Carrying a lower bound's operators from one molecule to another: the π electrons of acrylic acid with its C1–H7 bond stretched to 2.80 Å

Acrylic acid (C₃H₄O₂, SMILES C=CC(=O)O, with its heavy atoms numbered from the left), with its C1–H7 bond stretched from 1.08 to 2.80 Å. Bond lengths in Å: C1–C2 1.33; C3–O4 1.20. We keep 6 electrons in 5 localized RHF/6-31G orbitals, and freeze the other 32. Filled in the mean field: 1 = p(O5), 2 = π(C3–O4), 3 = π(C1–C2). Empty: 4 = π*(C1–C2), 5 = π*(C3–O4).

Let a_p and b_p remove an up and a down electron from orbital p, and E_pq = a_p†a_q + b_p†b_q. Then H = Σ h_pq E_pq + ½ Σ (pq|rs) (E_pq E_rs − δ_qr E_ps) is defined by these rounded integrals, with h_pq = h_qp and (pq|rs) = (qp|rs) = (rs|pq). Any others are set to zero. That can drop small repulsion integrals, apart from their mean field, which we add to h. With that and the rounding, this H is only a model of the active space. Energies are in millihartree.
h11 = −2206, h22 = −2095, h33 = −1708, h44 = −1362, h55 = −1785, h12 = −69, h13 = −49, h14 = −18, h15 = 2, h23 = −92, h24 = −26, h25 = −52, h34 = 137, h35 = −81, h45 = 64
(11|11) = 721, (11|22) = 266, (11|33) = 192, (11|44) = 183, (11|55) = 357, (22|22) = 598, (22|33) = 222, (22|44) = 213, (22|55) = 500, (33|33) = 445, (33|44) = 459, (33|55) = 261, (44|44) = 503, (44|55) = 246, (55|55) = 540
(12|12) = 7, (14|14) = 2, (15|15) = 49, (23|23) = 6, (24|24) = 5, (25|25) = 143, (34|34) = 137, (35|35) = 19, (45|45) = 8
(11|12) = −3, (11|13) = 6, (11|14) = 24, (11|15) = −113, (11|23) = 17, (11|24) = 6, (11|25) = 53, (11|34) = −36, (11|35) = 27, (11|45) = −2, (22|12) = −15, (22|13) = 10, (22|15) = 54, (22|23) = 13, (22|24) = 32, (22|25) = −106, (22|34) = −23, (22|35) = 41, (22|45) = −12, (33|12) = 9, (33|13) = −7, (33|14) = −7, (33|15) = 18, (33|23) = −10, (33|24) = −15, (33|25) = 34, (33|34) = −18, (33|35) = −36, (33|45) = 19, (44|12) = 8, (44|13) = −10, (44|14) = −9, (44|15) = 16, (44|23) = −15, (44|24) = −20, (44|25) = 29, (44|34) = 14, (44|35) = −41, (44|45) = 16, (55|12) = 10, (55|13) = 14, (55|14) = 5, (55|15) = 43, (55|23) = 27, (55|24) = 21, (55|25) = 21, (55|34) = −46, (55|35) = 50
(12|15) = 7, (12|23) = 4, (12|24) = −2, (12|25) = 29, (12|34) = −3, (12|35) = 3, (12|45) = 3, (13|15) = 3, (13|23) = 3, (13|24) = 2, (13|25) = 3, (13|34) = −6, (13|35) = 4, (14|15) = −6, (14|25) = 3, (14|34) = −7, (14|35) = 2, (15|23) = 3, (15|24) = 3, (15|25) = −2, (15|34) = −2, (15|35) = 6, (23|24) = 2, (23|25) = 16, (23|34) = −12, (23|35) = 8, (24|25) = −13, (24|34) = −12, (24|35) = 5, (25|34) = −14, (25|35) = 9, (25|45) = 12, (34|35) = 2, (34|45) = −25, (35|45) = −5

E₀ is the lowest energy of this finite-basis H for 6 electrons with total spin 0. ⟨H⟩ is linear in the moments γ_pq = ⟨E_pq⟩ and Γ(pq|rs) = ⟨E_pq E_rs⟩ − δ_qr γ_ps, the spin-free one- and two-electron reduced density matrices (RDMs). As H is real, we can take the state to be real, with γ_pq = γ_qp and Γ(pq|rs) = Γ(rs|pq) = Γ(qp|sr). Minimizing ⟨H⟩ over all values of the moments that meet a chosen set of necessary conditions is a semidefinite program, and gives a lower bound (the variational 2-RDM method, or bootstrap).

Our operators are the excitations E_pq, the triplet excitations M_pq = √6 b_p†a_q, the singlet pairs S_pq = b_q a_p + b_p a_q, the triplet pairs T_pq = √6 a_q a_p, the hole pairs S† and T†, and c_p = √2 a_p and c†. The square roots only clear fractions. Averaging a state over all directions of its spin leaves γ and Γ unchanged, so we always do so, for trial states too. Then γ and Γ determine the averages of our operators' products. Normal ordering gives
⟨E_pq†E_rs⟩ = δ_pr γ_qs + Γ(qp|rs)
⟨S_pq†S_rs⟩ = Γ(pr|qs) + Γ(ps|qr)

The N-representability conditions that we impose are:
- Sum rules, two for the number of electrons and one for the total spin: Σ γ_pp = 6, Σ_r Γ(pq|rr) = 5γ_pq and Σ_r Γ(pr|rq) = −γ_pq.
- Box bounds: 0 ≤ γ_pp ≤ 2, 0 ≤ Γ(pp|qq) ≤ 4, and any other γ is within ±1 and Γ within ±2.
- ⟨A†A⟩ ≥ 0 for each single operator A above.
- The square O†O has ⟨O†O⟩ ≥ 0 for every real combination O of the operators in a chosen basis, so that their moment matrix ⟨A†B⟩ is positive semidefinite. It has a block for each type of operator, and the constant 1 counts as type E. Complete blocks give the P (S, T), Q (S†, T†) and G (E, M) conditions.

This H is small enough to diagonalize, so we do that first. To make a trial state, we take the main kets of the exact lowest state, and optimize and round their amplitudes. This trial state, which we don't normalize, gives an upper bound. In its kets, pq creates the singlet pair a_p†b_q† + a_q†b_p†, and pp creates a_p†b_p†.
ψ = 500|11 22 33⟩ − 103|11 22 44⟩ − 80|11 33 55⟩ + 19|11 25 33⟩ − 16|11 23 44⟩ + 16|11 44 55⟩ − 16|22 33 55⟩ + 15|11 33 45⟩ + 11|11 22 34⟩ − 10|11 24 35⟩ − 8|11 22 35⟩ + 7|11 22 45⟩ − 7|11 24 33⟩ − 6|12 33 55⟩ − 6|13 22 44⟩ − 5|11 22 55⟩ − 4|11 25 44⟩ − 4|11 33 44⟩ + 3|11 23 55⟩ − 3|11 34 55⟩ + 3|11 35 44⟩ + 3|12 33 45⟩ + 3|22 33 45⟩ + 3|22 44 55⟩
Its energy is U ≈ −7615.654, and its correlation energy, counted from its first ket, is 56. The orbitals hold 2.00, 1.94, 1.91, 0.09 and 0.06 electrons. By the gap we mean U minus the lower bound, and by a gain or loss a rise or fall of the lower bound. We also solve with complete blocks beforehand, and use that bound and E₀ to judge our progress and decide when to stop.

We start from the 77 operators that come nearest to annihilating ψ, and add 4 by a quick search that, after each solve, takes the candidate with the highest estimated gain per operator. That gives this basis:
Complete blocks: S†
Block E: all but the constant, E11, E22, E33, E41, E42, E51, E52 and E53
Block M: all but M41, M42, M43, M51, M52 and M53
Block S: all but S11, S12, S13, S22, S23 and S33
Block T: all but T12, T13 and T23
Block T†: all but T45†
Block c: c4, c5
Block c†: c1†, c2†, c3†
The bound is then −7646.5.

At each step we look for single operators or small groups that would rule out the current minimizer, and shortlist them, mainly by cheap estimates that use ψ. We try each candidate by solving again, and keep the one that raises the bound most per operator. Those that we show or work through are picked afterwards: the winner, and a sample that favours large gains and violations. Choices are made before rounding, and ties or very near ties are broken arbitrarily. Gains, losses and computed bounds follow from the rounded gaps, so a very small gain or loss shows as zero. Moments, matrix entries, weights and other diagnostics are each rounded from unrounded values, so they can disagree in the last digits, or show as zero when small. Numbers are computed in floating point unless they are called proved. Proved bounds are rounded outwards, and the windows between them come from the printed numbers, as do percentages. By the minimizer we mean the optimal moments, taken near their analytic centre if they aren't unique.

The dual solution is a certificate: it writes ⟨H⟩ as the bound plus nonnegative terms, such as weighted squares. A term's slack is its value in ψ, so the slacks add up to the gap and show where the bound, or ψ, falls short. In a tight certificate, an operator's square can therefore have a large weight only if the operator nearly annihilates ψ. A certificate's split into squares isn't unique, so squares that we quote in different places can come from different splits. If a square averages to −v at the minimizer, forcing it up to zero should raise the bound by about kv²/2, where k is its stiffness. A new operator often gains more than that, since it allows other squares too. One extra solve gives the stiffness of every square: 1/k = gᵀ(∇²Φ)⁻¹g, where g is the gradient of that average with respect to the independent moments, and Φ = −μ Σ log det is the interior-point solver's barrier, summed over the blocks and scalar inequalities, at the central path's point with μ = gap/200.

Step 1. The gap is 30.8. We try 24 candidates, and show 8.
Terms with most slack, taking at most one from each block: the square of E35 + 0.96 E55 + 0.84 E24 + 0.83 E25 + … with weight 34 has 8; the square of S22† + 0.36 S33† + 0.28 S55† + 0.25 S11† + … with weight 113 has 6; the square of M54 − 0.97 M24 − 0.56 M35 − 0.42 M33 + … with weight 13 has 3.8.
The off-diagonal moments that lower the minimizer's energy most, relative to ψ, are Γ(25|25) = −0.45 (−0.31 in ψ; coefficient 143 in ⟨H⟩, counting every term with this moment), Γ(25|34) = 0.43 (0.04 in ψ; coefficient −28 in ⟨H⟩) and Γ(22|25) = 0.13 (0.07 in ψ; coefficient −212 in ⟨H⟩).
add | lowest eigenvector of the enlarged matrix | eigenvalue −v | eigenvector's square in ψ | k | kv²/2 | gain
E52 | 0.6 E34 − 0.6 E25 + 0.3 E43 − 0.3 E52 + … | −0.16 | 0.085 | 580 | 7.4 | 7.7
E53 | 0.9 E24 + 0.3 E53 + 0.1 E35 + 0.08 E25 + … | −0.15 | 0.11 | 150 | 1.7 | 5.0
M43, M52 | 0.7 M25 + 0.7 M34 − 0.2 M52 − 0.2 M43 + … | −0.43 | 0.13 | 24 | 2.2 | 3.8
M53 | 0.7 M24 − 0.5 M54 − 0.5 M35 + 0.08 M53 + … | −0.029 | 0.092 | 1200 | 0.5 | 0.7
S22 | 0.9 S55 + 0.2 S22 − 0.2 S25 + 0.08 S35 + … | −0.20 | 0.026 | 500 | 10 | 10.2
S33 | 0.9 S44 + 0.2 S33 + 0.2 S55 + 0.08 S45 + … | −0.17 | 0.017 | 530 | 7.7 | 9.5
T23 | T45 + 0.2 T23 − 0.07 T34 + 0.07 T25 + … | −0.15 | 0.15 | 150 | 1.7 | 3.5
T45† | T23† + 0.2 T45† + 0.08 T34† − 0.08 T25† + … | −0.15 | 0.15 | 150 | 1.7 | 3.8
We keep S22, which takes a singlet pair from π(C3–O4). To see why S55 and S22 go together, note that S55|11 33 55⟩ = S22|11 22 33⟩. These kets have amplitudes −80 and 500 in ψ, so they cancel in S55 + 0.16 S22. Its square averages to 0.0059 in ψ, against 0.10 for S55 alone. The new certificate has S22 in the square of S55 + 0.29 S35 + 0.2 S22 − 0.14 S25 + …, with weight 82, and its cross terms with S22 supply 67 of the coefficient 143 of Γ(25|25) in ⟨H⟩.

In tables, O combines the new operators, and perhaps some already in the basis, so that its square has a negative average at the minimizer.

Steps 2 to 9, showing only what we keep:
step | gap | add | O | ⟨O†O⟩ | in ψ | gain
2 | 20.64 | E52 | E34 + 0.2 E43 − 0.2 E52 | −0.081 | 0.069 | 7.68
3 | 12.96 | S33 | S44 + 0.2 S33 | −0.13 | 0.010 | 6.16
4 | 6.80 | E53 | E24 + 0.2 E53 | −0.057 | 0.054 | 1.55
5 | 5.25 | E22, E33 | E22 − E44 + E55 − 0.94 E33 + 0.9 E35 | −0.045 | 0.033 | 1.83
6 | 3.42 | M43 | M34 + 0.8 M22 + 0.5 M25 − 0.2 M43 | −0.043 | 0.044 | 0.44
7 | 2.976 | E42 | E35 + 0.8 E24 + 0.1 E42 + 0.1 E53 − 0.03 E43 | −0.0028 | 0.018 | 0.379
8 | 2.597 | M52 | M25 + 0.9 M34 − 0.2 M43 − 0.2 M52 | −0.059 | 0.026 | 0.238
9 | 2.359 | 1 | (no short one found with round coefficients and a sizeable violation) | – | – | 0.236

With 10 operators added, the gap is 2.123. We stop here, and accept this gap against the 1.449 that complete blocks would leave. We try removing each operator in turn, and drop 24 that add little. We keep these, with a gap of 2.277:
Complete blocks: S†
Block E: all but E11, E13, E41 and E51
Block M: all but M11, M14, M22, M23, M24, M41, M42, M51, M53 and M54
Block S: S22, S24, S33, S34, S35, S44, S45, S55
Block T†: all but T13†, T23† and T45†

The sum-of-squares certificate for the conditions that we chose, rounded to rational numbers and verified in exact arithmetic, proves E₀ ≥ −7617.931. These are some of its main squares:
weight | operator | slack
202 | E25 − 0.36 E12 + 0.2 E15 + 0.39 + … | 0.21
157 | E34 + 0.38 E44 + 0.31 E33 − 0.73 + … | 0.22
124 | E44 + 0.95 E33 − 0.44 E35 − 1.29 + … | 0.21
59 | S33† − 0.25 S13† + 0.21 S44† − 0.19 S23† + … | 0.13
Since E25 takes an electron from the nearly empty π*(C3–O4), it nearly annihilates ψ, and its square averages to only 0.058 there.
The sum E33 + E44 counts the electrons in π(C1–C2) and π*(C1–C2) together, and that number fluctuates much less than its parts: its variance is 0.0059 in ψ, against 0.17 for E44 alone.
The sum E33 + E44 counts the electrons in π(C1–C2) and π*(C1–C2) together, and that number fluctuates much less than its parts: its variance is 0.0059 in ψ, against 0.16 for E33 alone.

With the trial state, we have proved −7617.931 ≤ E₀ ≤ −7615.653, a window of 2.278, or 4.1% of ψ's correlation energy. Our earlier diagonalization gave E₀ ≈ −7615.817, so the lower bound is off by 2.114 and the upper by 0.164.

The next molecule: The molecule C₂H₂O₂S (SMILES O=COC=S, with its heavy atoms numbered from the left). Bond lengths in Å: O1–C2 1.19; C4–S 1.61. We keep 6 electrons in 5 localized RHF/6-31G orbitals, and freeze the other 40. Filled in the mean field: 1 = p(O3), 2 = π(O1–C2), 3 = π(C4–S). Empty: 4 = π*(C4–S), 5 = π*(O1–C2). We choose molecules whose active orbitals, when localized, have the same pattern of σ and π bonds, if any. We number each one's orbitals to match the last as well as we can, by their integrals and mean-field density, and carry each operator over by those numbers. H now has these integrals:
h11 = −2328, h22 = −2035, h33 = −1670, h44 = −1555, h55 = −1701, h12 = −55, h13 = −75, h14 = 101, h15 = −53, h23 = 13, h24 = −8, h25 = 11, h34 = −150, h35 = −20, h45 = 3
(11|11) = 691, (11|22) = 263, (11|33) = 244, (11|44) = 327, (11|55) = 340, (22|22) = 584, (22|33) = 178, (22|44) = 187, (22|55) = 522, (33|33) = 401, (33|44) = 392, (33|55) = 182, (44|44) = 451, (44|55) = 204, (55|55) = 548
(12|12) = 7, (13|13) = 8, (14|14) = 45, (15|15) = 41, (24|24) = 2, (25|25) = 158, (34|34) = 117, (35|35) = 2, (45|45) = 4
(11|13) = 2, (11|14) = −110, (11|15) = 100, (11|23) = −7, (11|25) = −55, (11|34) = 73, (11|35) = 3, (11|45) = −38, (22|12) = −7, (22|13) = −3, (22|14) = −19, (22|15) = −52, (22|24) = 22, (22|25) = 96, (22|34) = 10, (22|35) = 18, (22|45) = 8, (33|12) = −3, (33|13) = 6, (33|14) = 37, (33|15) = 14, (33|24) = −10, (33|25) = −2, (33|34) = −7, (33|35) = −13, (33|45) = 3, (44|12) = −5, (44|13) = 21, (44|14) = 31, (44|15) = 31, (44|23) = −3, (44|24) = −12, (44|25) = −10, (44|34) = 68, (44|35) = −9, (44|45) = −5, (55|12) = 11, (55|13) = −5, (55|14) = −37, (55|15) = −44, (55|23) = −5, (55|24) = 17, (55|25) = −5, (55|34) = 20, (55|35) = 20, (55|45) = −2
(12|15) = −6, (12|23) = −2, (12|25) = −29, (13|14) = 8, (13|34) = 26, (14|15) = −23, (14|24) = −4, (14|25) = 11, (14|34) = 4, (14|35) = −2, (14|45) = 10, (15|24) = −3, (15|25) = −3, (15|34) = 12, (15|35) = −4, (15|45) = −10, (23|25) = 8, (23|34) = −7, (24|25) = 9, (24|34) = −3, (25|34) = −9, (25|35) = −3, (25|45) = 11, (34|35) = 5, (34|45) = −9

As before, we first diagonalize H, solve with complete blocks, and make a trial state:
ψ = 500|11 22 33⟩ − 103|11 22 44⟩ − 90|11 33 55⟩ + 17|11 22 34⟩ + 17|11 44 55⟩ − 16|22 33 44⟩ − 14|11 25 33⟩ − 13|22 33 55⟩ + 10|22 33 45⟩ − 9|11 22 45⟩ − 9|11 33 45⟩ − 6|15 22 34⟩ − 5|12 33 55⟩ − 5|14 25 33⟩ + 4|11 25 34⟩ + 4|33 44 55⟩ − 3|12 33 44⟩ − 3|13 22 44⟩ + 3|15 22 44⟩ + 3|22 44 55⟩ − 2|13 22 55⟩ − 2|14 33 55⟩ − 2|22 34 55⟩ + 2|25 33 44⟩
Its energy is U ≈ −7737.820, and its correlation energy, counted from its first ket, is 58. The orbitals hold 1.99, 1.93, 1.92, 0.09 and 0.07 electrons.

With the same 67 operators, the bound is −7744.52 and the gap is 6.70. This is what removing some of them would lose, for the last H and for this one:
operator | loss before | loss now
E25 | 4.17 | 4.28
E42 | 0.565 | 1.19
M21 | 0.120 | 0.11
S33 | 0.447 | 0.01
S34 | 0.225 | 0.08
S15† | 1.15 | 2.72
T12† | 0.071 | 0.16

Step 1. The gap is 6.70. We try 29 candidates, and show 6.
Off the diagonal, the energy is lowered most by Γ(11|14) = 0.024 (0.003 in ψ; coefficient −220 in ⟨H⟩), Γ(11|15) = −0.027 (−0.004 in ψ; coefficient 200 in ⟨H⟩), Γ(14|14) = −0.12 (−0.06 in ψ; coefficient 45 in ⟨H⟩) and Γ(15|34) = −0.14 (−0.04 in ψ; coefficient 24 in ⟨H⟩).
add | eigenvector | −v | in ψ | k | kv²/2 | gain
E13 | 0.6 E13 + 0.3 E25 − 0.3 E34 − 0.2 E55 + … | −0.0037 | 0.0064 | 5300 | 0.04 | 0.17
E41 | 0.6 E25 + 0.5 E14 − 0.4 E35 + 0.1 E41 + … | −0.023 | 0.017 | 4400 | 1.2 | 1.80
M11 | 0.7 M11 − 0.4 M12 − 0.4 M13 − 0.2 M33 + … | −0.016 | 0.0063 | 3300 | 0.42 | 0.88
M54 | 0.6 M13 + 0.3 M15 + 0.3 M12 + 0.2 M54 + … | −0.0051 | 0.021 | 3100 | 0.04 | 0.09
T13† | 0.7 T34† + 0.5 T13† + 0.4 T14† + 0.2 T35† + … | −0.0058 | 0.0026 | 1800 | 0.03 | 0.08
T23† | 0.8 T23† − 0.5 T25† − 0.3 T34† − 0.2 T15† + … | −0.0068 | 0.0052 | 1000 | 0.02 | 0.05
We keep E41, which moves an electron from p(O3) to π*(C4–S).

Step 2. The gap is 4.90. We try 27 candidates.
Off the diagonal, the energy is lowered most by Γ(11|15) = −0.022 (−0.004 in ψ; coefficient 200 in ⟨H⟩), Γ(11|14) = 0.014 (0.003 in ψ; coefficient −220 in ⟨H⟩) and Γ(15|34) = −0.13 (−0.04 in ψ; coefficient 24 in ⟨H⟩).
As a check, we then solve for each operator not yet in block E, with these gains: E11 → 0.00; E13 → 0.10; E51 → 1.18.
And for each not yet in block M: M11 → 0.36; M14 → 0.06; M22 → 0.36; M23 → 0.02; M24 → 0.03; M41 → 0.08; M42 → 0.06; M51 → 0.02; M53 → 0.05; M54 → 0.08.
And for each not yet in block S: S11 → 0.38; S12 → 0.05; S13 → 0.02; S14 → 0.01; S15 → 0.00; S23 → 0.00; S25 → 0.01.
And for each not yet in block T†: T13† → 0.08; T23† → 0.04; T45† → 0.04.
The best of these is also the best of our candidates. We keep E51, which moves an electron from p(O3) to π*(O1–C2).

Step 3. The gap is 3.72. We try 25 candidates, and show 8.
Slack in each block or other part of the certificate, leaving out any that rounds to zero: E 2.35, M 0.25, S 0.09, S† 0.90, T† 0.13.
add | eigenvector | −v | in ψ | k | kv²/2 | gain
E13 | 0.7 E13 − 0.5 E12 − 0.2 E14 − 0.2 E31 + … | −0.0047 | 0.0053 | 3400 | 0.04 | 0.07
M11 | 0.7 M11 − 0.5 M13 − 0.3 M12 − 0.2 M33 + … | −0.0078 | 0.0046 | 4000 | 0.12 | 0.23
M42 | 0.9 M25 + 0.3 M15 − 0.3 M33 − 0.018 M42 + … | −0.0015 | 0.0024 | 11000 | 0.01 | 0.03
M54 | 0.8 M13 + 0.3 M55 + 0.3 M15 + 0.1 M54 + … | −0.0025 | 0.016 | 3100 | 0.01 | 0.03
S11 | 0.7 S44 + 0.6 S55 − 0.2 S45 + 0.06 S11 + … | −0.015 | 0.0047 | 3800 | 0.43 | 0.27
S14 | 0.9 S55 − 0.2 S44 − 0.2 S14 + 0.2 S22 + … | −0.0023 | 0.0064 | 3500 | 0.01 | 0.02
S25 | 0.7 S44 − 0.6 S25 + 0.1 S33 − 0.1 S45 + … | −0.010 | 0.0055 | 230 | 0.01 | 0.02
T13† | 0.7 T34† + 0.5 T13† + 0.3 T14† + 0.3 T25† + … | −0.0073 | 0.0011 | 1500 | 0.04 | 0.09
We keep S11, which takes a singlet pair from p(O3). The new certificate has S11 in the square of S55 + 0.9 S44 − 0.27 S45 + 0.08 S11 + …, with weight 16.

Step 4. The gap is 3.45. We try 22 candidates, and show 9.
Terms with most slack: the square of E55 + 0.97 E22 − 0.85 E15 − 1.19 + … with weight 66 has 0.7; the square of S11† + 0.53 S15† − 0.45 S12† − 0.31 S14† + … with weight 76 has 0.30; the square of T15† + 0.54 T25† + 0.28 T14† − 0.18 T12† + … with weight 22 has 0.22.
(a) The minimizer has Γ(14|24) = 0.06 (0.01 in ψ; coefficient −8 in ⟨H⟩) and Γ(14|14) = −0.093 (−0.062 in ψ; coefficient 45 in ⟨H⟩). For A = S44, B = S33, C = S12 and D = S11,
⟨A†A⟩ = 2Γ(44|44) = 0.1712
⟨A†B⟩ = 2Γ(34|34) = −0.787, ⟨B†B⟩ = 2Γ(33|33) = 3.82
⟨A†C⟩ = 2Γ(14|24) = 0.128, ⟨B†C⟩ = 2Γ(13|23) = −0.03, ⟨C†C⟩ = Γ(11|22) + Γ(12|21) = 1.92
⟨A†D⟩ = 2Γ(14|14) = −0.187, ⟨B†D⟩ = 2Γ(13|13) = 0.04, ⟨C†D⟩ = 2Γ(11|12) = 0.01, ⟨D†D⟩ = 2Γ(11|11) = 3.97
So O = A + 0.2B − 0.06C + 0.05D has ⟨O†O⟩ = −0.0066, against 0.0082 in ψ.
Adding S12 would give the enlarged matrix the lowest eigenvalue −0.0080, whose eigenvector's square has stiffness 6200, which suggests a gain of 0.20. It gains 0.21.
(b) The minimizer has γ23 = 0.006 (0.001 in ψ; coefficient 26 in ⟨H⟩). For A = E13, B = E12 and C = E31,
⟨A†A⟩ = γ33 + Γ(13|31) = 0.0078
⟨A†B⟩ = γ23 + Γ(12|31) = 0.0057, ⟨B†B⟩ = γ22 + Γ(12|21) = 0.0049
⟨A†C⟩ = Γ(13|13) = 0.0176, ⟨B†C⟩ = Γ(12|13) = 0.0002, ⟨C†C⟩ = γ11 + Γ(13|31) = 0.083
So O = A − 0.9B − 0.2C has ⟨O†O⟩ = −0.0021, against 0.0088 in ψ.
Adding E13 would give eigenvalue −0.0055 and stiffness 3500, so we expect 0.05. It gains 0.10.
Gains from other candidates: M11 → 0.21; M14 → 0.10; M22 → 0.21; M24 → 0.02; M42 → 0.02; S15 → 0.02; S25 → 0.05.
We keep S12, which takes a singlet pair from p(O3) and π(O1–C2). The new certificate has S12 in the square of S44 + 0.54 S55 + 0.2 S33 − 0.06 S12 + …, with weight 27, and its cross terms with S12 supply −6.4 of the coefficient −8 of Γ(14|24) in ⟨H⟩.

With 4 operators added, the gap is 3.24. We stop here, and accept this gap against the 2.132 that complete blocks would leave. We try removing each operator in turn, and drop 11 that add little. We keep these, with a gap of 3.49:
Complete blocks: S†
Block E: all but E11, E13 and E32
Block M: M13, M15, M25, M33, M34, M35, M43, M52, M55
Block S: S11, S12, S22, S33, S44, S55
Block T†: all but T13†, T23† and T45†

The sum-of-squares certificate for the conditions that we chose, rounded to rational numbers and verified in exact arithmetic, proves E₀ ≥ −7741.32. These are some of its main squares:
weight | operator | slack
214 | E25 + 0.18 E52 + 0.13 E22 − 0.43 + … | 0.28
120 | E34 − 0.34 E22 − 0.29 E55 + 0.62 + … | 0.26
69 | S22† + 0.66 S25† − 0.23 S15† + 0.17 S55† + … | 0.10
65 | E14 − 0.59 E55 + 0.57 E44 + 0.52 E33 + … | 0.46
Note that E25|11 33 55⟩ = E52|11 22 33⟩. These kets have amplitudes −90 and 500 in ψ, so they cancel in E25 + 0.18 E52. Its square averages to 0.0054 in ψ, against 0.067 for E25 alone.

With the trial state, we have proved −7741.32 ≤ E₀ ≤ −7737.81, a window of 3.51, or 6.1% of ψ's correlation energy. Our earlier diagonalization gave E₀ ≈ −7738.10, so the lower bound is off by 3.22 and the upper by 0.29.

Here is a summary, with the gap that each H has if we give it the final basis, or complete blocks:
molecule | gap at first | added | dropped | kept | gap then | with the final basis | with complete blocks
1 | 30.8 | 10 | 24 | 67 | 2.277 | 3.48 | 1.449
2 | 6.70 | 4 | 11 | 60 | 3.49 | 3.49 | 2.132